Boundary terms in a cluster bound for the spinless model with two repulsions on the biphenylene network at n = 1/2

Spinless fermions move on an infinite two-dimensional lattice with sites A, B, C, D, E and F in each cell. Each cell's bonds, with the far end's cell offset in brackets, are of five types:
  α (in hexagons): A–B, A–F, C–D, D–E, with t = 1, V = 3
  β (in hexagons): B–C, E–F, with t = 1, V = 3
  γ (between hexagons): D–A(1,0), with t = 1, V = 3
  δ (between hexagons): B–F(0,1), C–E(0,1), with t = 1, V = 3
  ζ (farther pairs): B–E(0,1), C–F(0,1), with t = 0, V = 2.25
Coordination numbers are 3 for A and D, and 4 for B, C, E and F.

  H = Σ_bonds [−t T_ij + V q_i q_j],

with T_ij = c†_i c_j + h.c. and q_i = n_i − ½. There are n = 1/2 fermions per site, or 3 per cell, and e is the ground-state energy per site.

Take the cluster A00 B00 C00 D00 D01 E01 F01 A10, with sites numbered 1 to 8 in that order. Sites are named by position, so B10 is site B of cell (1,0). Which equalities between the means of equivalent operators raise its lower bound on e most, starting from equal weights?

Bounds are rounded outwards (lower ones down, upper ones up). Gaps and percentages come from the printed numbers.

Averaging a ground state over the lattice's symmetries keeps its energy and gives equivalent terms equal means. The equivalent sites are A ~ D and B ~ C ~ E ~ F. So if a cluster operator h has the same total coefficient, for each type of term, as one cell of H, then 6e = ⟨h⟩, which is at least the lowest level λ of h over all sectors of particle number. Particle–hole symmetry makes a chemical potential unnecessary. A cluster's means refer to the lowest state of h, or to a mixture if there are several. The cluster has the bonds α 12 34 56, β 23 67, γ 48, δ 27 36, ζ 26 37. Equal weights give
  h = −(4/3)(T_12 + T_34 + T_56) − (T_23 + T_27 + T_36 + T_48 + T_67) + 4(q_1 q_2 + q_3 q_4 + q_5 q_6) + 3(q_2 q_3 + q_2 q_7 + q_3 q_6 + q_4 q_8 + q_6 q_7) + 2.25(q_2 q_6 + q_3 q_7),
and e ≥ −1.4332. The largest sector has 70 states. Some of the means that should agree are (uncertified)
  T_12 0.735, T_34 0.638, T_56 0.735;
  q_1 q_2 −0.214, q_3 q_4 −0.187, q_5 q_6 −0.214;
  T_23 0.235, T_67 0.370;
  q_2 q_3 −0.105, q_6 q_7 −0.133;
  T_27 0.370, T_36 0.235;
  q_2 q_7 −0.133, q_3 q_6 −0.105;
  q_2 q_6 0.052, q_3 q_7 0.120.

Upper bounds come from trial states. Uncorrelated sites, filled at random, have energy 0. A Hartree–Fock state in a doubled cell (densities that differ by up to 0.82 on equivalent sites) gives e ≤ −1.2277. Separate strips holding 21/22 of the bonds, in matrix-product states of bond dimension 50, give e ≤ −1.1842. A gap is the distance from a lower bound to −1.2277, relative to the energy 1.2277 gained over the uncorrelated sites.

If operators O₁ and O₂ are equivalent in the lattice, a multiple of O₁ − O₂ may be added to h, and the best one forces ⟨O₁⟩ = ⟨O₂⟩. For the five types of operator whose means disagree most, among simple ones on up to three orbitals, imposing just the most violated relation gives
  T_27 − T_36, with mean 0.135: e ≥ −1.4307;
  T_67 − T_23, with mean 0.135: e ≥ −1.4307;
  T_12 − T_34, with mean 0.097: e ≥ −1.4312;
  q_3 q_7 − q_2 q_6, with mean 0.068: e ≥ −1.4294;
  q_5 q_7 − q_2 q_4, with mean 0.046: e ≥ −1.4291.
Each step below makes such trials and keeps the best, reoptimizing all coefficients. An arrow is a translation, and ~ another symmetry.
step | O₁ | O₂ | their sites | ⟨O₁⟩, ⟨O₂⟩ before | both after | lower bound | its rise as a share of the starting gap
1 | q_5 q_7 | q_2 q_4 | D01 F01 ~ B00 D00 | 0.119, 0.073 | 0.092 | −1.4291 | 2.0%
2 | q_3 T_24 | q_6 T_57 | C00 B00 D00 ~ E01 D01 F01 | −0.050, −0.112 | −0.073 | −1.4221 | 3.4%
3 | T_56 | T_34 | D01 E01 ~ C00 D00 | 0.839, 0.644 | 0.714 | −1.4113 | 5.3%
4 | T_67 | T_23 | E01 F01 ~ B00 C00 | 0.347, 0.243 | 0.270 | −1.4066 | 2.3%
5 | q_6 T_35 | q_2 T_17 | E01 C00 D01 ~ B00 A00 F01 | −0.064, −0.106 | −0.083 | −1.4039 | 1.3%
6 | q_1 q_7 | q_4 q_6 | A00 F01 ~ D00 E01 | 0.115, 0.069 | 0.075 | −1.4007 | 1.6%
7 | T_12 | T_34 | A00 B00 ~ C00 D00 | 0.803, 0.708 | 0.733 | −1.3974 | 1.6%
8 | T_27 | T_36 | B00 F01 ~ C00 E01 | 0.343, 0.275 | 0.292 | −1.3947 | 1.3%
9 | q_3 T_15 | q_7 T_15 | C00 A00 D01 ~ F01 A00 D01 | −0.008, −0.023 | −0.012 | −1.3944 | 0.1%

At step 2 the largest mismatch, 0.168 between T_27 and T_36, would have gained 0.0038, against 0.0070 for the one kept. Steps 1, 2, 5, 6 and 9 bring in operators that h did not contain. Rounded to three decimals, the final certificate adds to h
  1.627(q_5 q_7 − q_2 q_4) + 0.299(q_3 T_24 − q_6 T_57) + 0.755(T_56 − T_34) + 0.414(T_67 − T_23) + 0.255(q_6 T_35 − q_2 T_17) + 1.593(q_1 q_7 − q_4 q_6) + 0.726(T_12 − T_34) + 0.424(T_27 − T_36) + 0.237(q_3 T_15 − q_7 T_15).
With 0, 1, 2, … fermions the lowest levels are about 7.87, −0.81, −5.05, −8.366, −8.366, −8.366, −5.05, −0.81, 7.87. The proved minimum gives e ≥ −8.3663/6 ≥ −1.3944.

Optimizing the weights of H's terms imposes 9 relations and gives −1.3960. Whole families add to that:
family | more relations | lower bound | share of that gap closed
+ q_k T_ij | 27 | −1.3915 | 2.7%
+ q_i q_j | 6 | −1.3926 | 2.0%
+ the families on up to two orbitals together | 8 | −1.3925 | 2.1%
+ the families on up to three orbitals together | 35 | −1.3913 | 2.8%
The single families' largest mismatches at the optimized weights are q_4 T_26 −0.006 against q_1 T_37 −0.027; q_5 q_7 0.100 against q_2 q_4 0.081.
The family T_ij, with two relations, gains next to nothing alone and has no row. The last row took 0.4 s from a warm start, and the nine chosen relations reach 93% of its gain over their starting point.

The gap 0.1636 of the best bound splits among the terms of H by the difference of their uncertified means:
term | coefficient per site | mean in the bound | in the best trial state | part of the gap
T_ij on α bonds | −2/3 | 0.739 | 0.335 | 0.269
q_i q_j on α bonds | 2 | −0.206 | −0.187 | 0.038
T_ij on β bonds | −1/3 | 0.293 | 0.355 | −0.021
q_i q_j on β bonds | 1 | −0.094 | −0.182 | −0.088
T_ij on γ bonds | −1/6 | 0.384 | 0.291 | 0.016
q_i q_j on γ bonds | 0.5 | −0.133 | −0.188 | −0.028
T_ij on δ bonds | −1/3 | 0.293 | 0.348 | −0.018
q_i q_j on δ bonds | 1 | −0.094 | −0.181 | −0.087
q_i q_j on ζ bonds | 0.75 | 0.036 | 0.146 | 0.083

Result: −1.3913 ≤ e ≤ −1.2277, a gap of 13%. The lower bound comes from adding the families on up to three orbitals together, by a separate certificate that is not shown.